A Lovász matrix for the Majorana–Hubbard model on a triangle with three tails

The γᵢ are Hermitian, with γᵢγⱼ + γⱼγᵢ = 2δᵢⱼ, and act on 8 states, of both fermion parities. A string is a Hermitian product such as iγ₁γ₂, and squares to 1. Enclose the lowest eigenvalue E₀ of
  (a) H = 2iγ₁γ₂ + iγ₁γ₃ − iγ₁γ₄ + 2iγ₂γ₃ − iγ₂γ₅ + 2iγ₃γ₆ − 2γ₁γ₂γ₃γ₅
  (b) H = iγ₁γ₂ + iγ₁γ₃ + iγ₁γ₄ + iγ₂γ₃ + iγ₂γ₅ + iγ₃γ₆ + 3γ₁γ₂γ₃γ₄

Bounds are rounded outwards (lower ones down, upper ones up). Percentages come from the rounded numbers as printed.

(a) These terms anticommute:
  iγ₁γ₂ with iγ₁γ₃, iγ₁γ₄, iγ₂γ₃, iγ₂γ₅
  iγ₁γ₃ with iγ₁γ₄, iγ₂γ₃, iγ₃γ₆
  iγ₁γ₄ with γ₁γ₂γ₃γ₅
  iγ₂γ₃ with iγ₂γ₅, iγ₃γ₆
  iγ₃γ₆ with γ₁γ₂γ₃γ₅
On any set of mutually anticommuting strings P, Σ⟨P⟩² ≤ 1, because the operator Σ⟨P⟩P has the mean Σ⟨P⟩² and squares to that same number. These inequalities can be added with weights. The weighted sets
  2 × {iγ₁γ₂, iγ₁γ₃, iγ₁γ₄}
  4 × {iγ₁γ₂, iγ₂γ₃, iγ₂γ₅}
  1 × {iγ₁γ₄, γ₁γ₂γ₃γ₅}
  2 × {iγ₁γ₃, iγ₂γ₃, iγ₃γ₆}
  4 × {iγ₃γ₆, γ₁γ₂γ₃γ₅}
add up to 6⟨iγ₁γ₂⟩² + 4⟨iγ₁γ₃⟩² + 3⟨iγ₁γ₄⟩² + 6⟨iγ₂γ₃⟩² + 4⟨iγ₂γ₅⟩² + 6⟨iγ₃γ₆⟩² + 5⟨γ₁γ₂γ₃γ₅⟩² ≤ 13. By Cauchy–Schwarz, with each squared coupling divided by its coefficient in that sum,
  ⟨H⟩² ≤ 13·(4/6 + 1/4 + 1/3 + 4/6 + 1/4 + 4/6 + 4/5) = 1417/30,
so E₀ ≥ −6.8727.

The strings iγ₁γ₄, iγ₁γ₂, iγ₂γ₃, iγ₃γ₆, γ₁γ₂γ₃γ₅ form an odd cycle in which only neighbours anticommute, so such sets need not be optimal. Write H = Σ hₖPₖ, in the order of H's terms. For a real symmetric N ⪰ 0, the operator Σ NₖₗPₖPₗ is a sum of squares, and the entries of anticommuting pairs drop out of it. With Nₖₗ = −4hₖhₗ for commuting pairs, take N =
  [17, 4, −2, 9, −8, −16, 16]
  [4, 8, −1, 4, 4, −1, 8]
  [−2, −1, 12, 8, −4, 8, 5]
  [9, 4, 8, 13, −7, −3, 16]
  [−8, 4, −4, −7, 12, 8, −8]
  [−16, −1, 8, −3, 8, 20, −10]
  [16, 8, 5, 16, −8, −10, 24]
It is positive semidefinite, since
  xᵀNx = (1/8)(4x₁ + 8x₂ − x₃ + 4x₄ + 4x₅ − x₆ + 8x₇)² + (1/16)(12x₁ + 6x₃ + 12x₄ − 12x₅ − 9x₆ + 16x₇)² + (1/16)(−4x₁ + 4x₃ + 4x₅ + 7x₆)² + (1/5)(5x₁ − 5x₃ − 2x₄ − 7x₆)² + (1/480)(40x₃ + 24x₄ + 29x₆)² + (1/168)(7x₃ + 2x₆)² + (39/224)x₆².
All cross terms cancel in 4H² + Σ NₖₗPₖPₗ = 4·19 + 106. So H² ≤ 91/2 and E₀ ≥ −√182/2 ≥ −6.7454.

For an upper bound, start from the uniform mixture with iγ₁γ₂ = −1, iγ₃γ₅ = 1. With c = cos θ and s = sin θ, U = exp(iθG/2) has U†PU = cP + i·sPG if P anticommutes with G. Apply U in turn for
  G = iγ₁γ₃, c₁ = 21/29, s₁ = −20/29
  G = γ₁γ₂γ₅γ₆, c₂ = 15/17, s₂ = −8/17
  G = γ₂γ₃γ₄γ₅, c₃ = 40/41, s₃ = −9/41
Only products of the fixed strings have nonzero means in the starting state, so ⟨iγ₁γ₂⟩ = −c₁c₃ = −840/1189, ⟨iγ₁γ₃⟩ = ⟨iγ₂γ₅⟩ = 0, ⟨iγ₁γ₄⟩ = −c₂s₃ = 135/697, ⟨iγ₂γ₃⟩ = s₁c₂ = −300/493, ⟨iγ₃γ₆⟩ = s₂c₃ = −320/697, ⟨γ₁γ₂γ₃γ₅⟩ = c₂c₃ = 600/697. This gives ⟨H⟩ = 2·(−840/1189) − 135/697 + 2·(−300/493) + 2·(−320/697) − 2·(600/697) ≤ −5.4635.

Hence −6.7454 ≤ E₀ ≤ −5.4635, a gap of 23% of the trial energy's depth below the spectrum's mean (at 0). Numerically (uncertified) E₀ ≈ −5.8947, so the lower bound has 66% of the slack.

(b) These terms anticommute:
  iγ₁γ₂ with iγ₁γ₃, iγ₁γ₄, iγ₂γ₃, iγ₂γ₅
  iγ₁γ₃ with iγ₁γ₄, iγ₂γ₃, iγ₃γ₆
  iγ₂γ₃ with iγ₂γ₅, iγ₃γ₆
  iγ₂γ₅ with γ₁γ₂γ₃γ₄
  iγ₃γ₆ with γ₁γ₂γ₃γ₄
The weighted sets
  1 × {iγ₁γ₂, iγ₁γ₃, iγ₂γ₃}
  3 × {iγ₁γ₂, iγ₁γ₃, iγ₁γ₄}
  1 × {iγ₁γ₂, iγ₂γ₃, iγ₂γ₅}
  4 × {iγ₂γ₅, γ₁γ₂γ₃γ₄}
  1 × {iγ₁γ₃, iγ₂γ₃, iγ₃γ₆}
  4 × {iγ₃γ₆, γ₁γ₂γ₃γ₄}
add up to 5⟨iγ₁γ₂⟩² + 5⟨iγ₁γ₃⟩² + 3⟨iγ₁γ₄⟩² + 3⟨iγ₂γ₃⟩² + 5⟨iγ₂γ₅⟩² + 5⟨iγ₃γ₆⟩² + 8⟨γ₁γ₂γ₃γ₄⟩² ≤ 14. By Cauchy–Schwarz,
  ⟨H⟩² ≤ 14·(1/5 + 1/5 + 1/3 + 1/3 + 1/5 + 1/5 + 9/8) = 2177/60,
so E₀ ≥ −6.0236.

The strings iγ₁γ₂, iγ₂γ₅, γ₁γ₂γ₃γ₄, iγ₃γ₆, iγ₁γ₃ form an odd cycle in which only neighbours anticommute, so such sets need not be optimal. With Nₖₗ = −5hₖhₗ for commuting pairs, take N =
  [8, 6, 7, 6, 0, −5, −15]
  [6, 8, 7, 6, −5, 0, −15]
  [7, 7, 19, −5, −5, −5, −15]
  [6, 6, −5, 18, 0, 0, −15]
  [0, −5, −5, 0, 8, −5, 6]
  [−5, 0, −5, 0, −5, 8, 5]
  [−15, −15, −15, −15, 6, 5, 35]
It is positive semidefinite, since
  xᵀNx = (1/8)(−5x₂ − 5x₃ + 8x₅ − 5x₆ + 6x₇)² + (1/18)(6x₁ + 6x₂ − 5x₃ + 18x₄ − 15x₇)² + (1/54)(18x₁ + 12x₂ + 26x₃ − 15x₆ − 30x₇)² + (1/1080)(15x₂ − 17x₃ + 15x₆ + 30x₇)² + (1/2)(−x₃ + x₇)² + (1/18)(−4x₃ + 3x₆)² + (14/45)x₃².
All cross terms cancel in 5H² + Σ NₖₗPₖPₗ = 5·15 + 104. So H² ≤ 179/5 and E₀ ≥ −5.9834.

For an upper bound, start from the state with iγ₁γ₄ = iγ₂γ₅ = iγ₃γ₆ = −1. Apply U in turn for
  G = iγ₂γ₆, c₁ = 3/5, s₁ = 4/5
  G = iγ₃γ₄, c₂ = 12/13, s₂ = −5/13
  G = iγ₂γ₄, c₃ = 12/13, s₃ = −5/13
Then ⟨iγ₁γ₂⟩ = c₂s₃ = −60/169, ⟨iγ₁γ₃⟩ = s₂ = −5/13, ⟨iγ₁γ₄⟩ = −c₂c₃ = −144/169, ⟨iγ₂γ₃⟩ = −s₁c₂c₃ = −576/845, ⟨iγ₂γ₅⟩ = −c₁c₃ = −36/65, ⟨iγ₃γ₆⟩ = −c₁c₂ = −36/65, ⟨γ₁γ₂γ₃γ₄⟩ = −s₁ = −4/5. This gives ⟨H⟩ = −60/169 − 5/13 − 144/169 − 576/845 − 36/65 − 36/65 + 3·(−4/5) = −977/169 ≤ −5.7810.

Hence −5.9834 ≤ E₀ ≤ −5.7810, a gap of 3.5% of the trial energy's depth below the spectrum's mean (at 0). Numerically E₀ ≈ −5.8730, so the lower bound has 55% of the slack.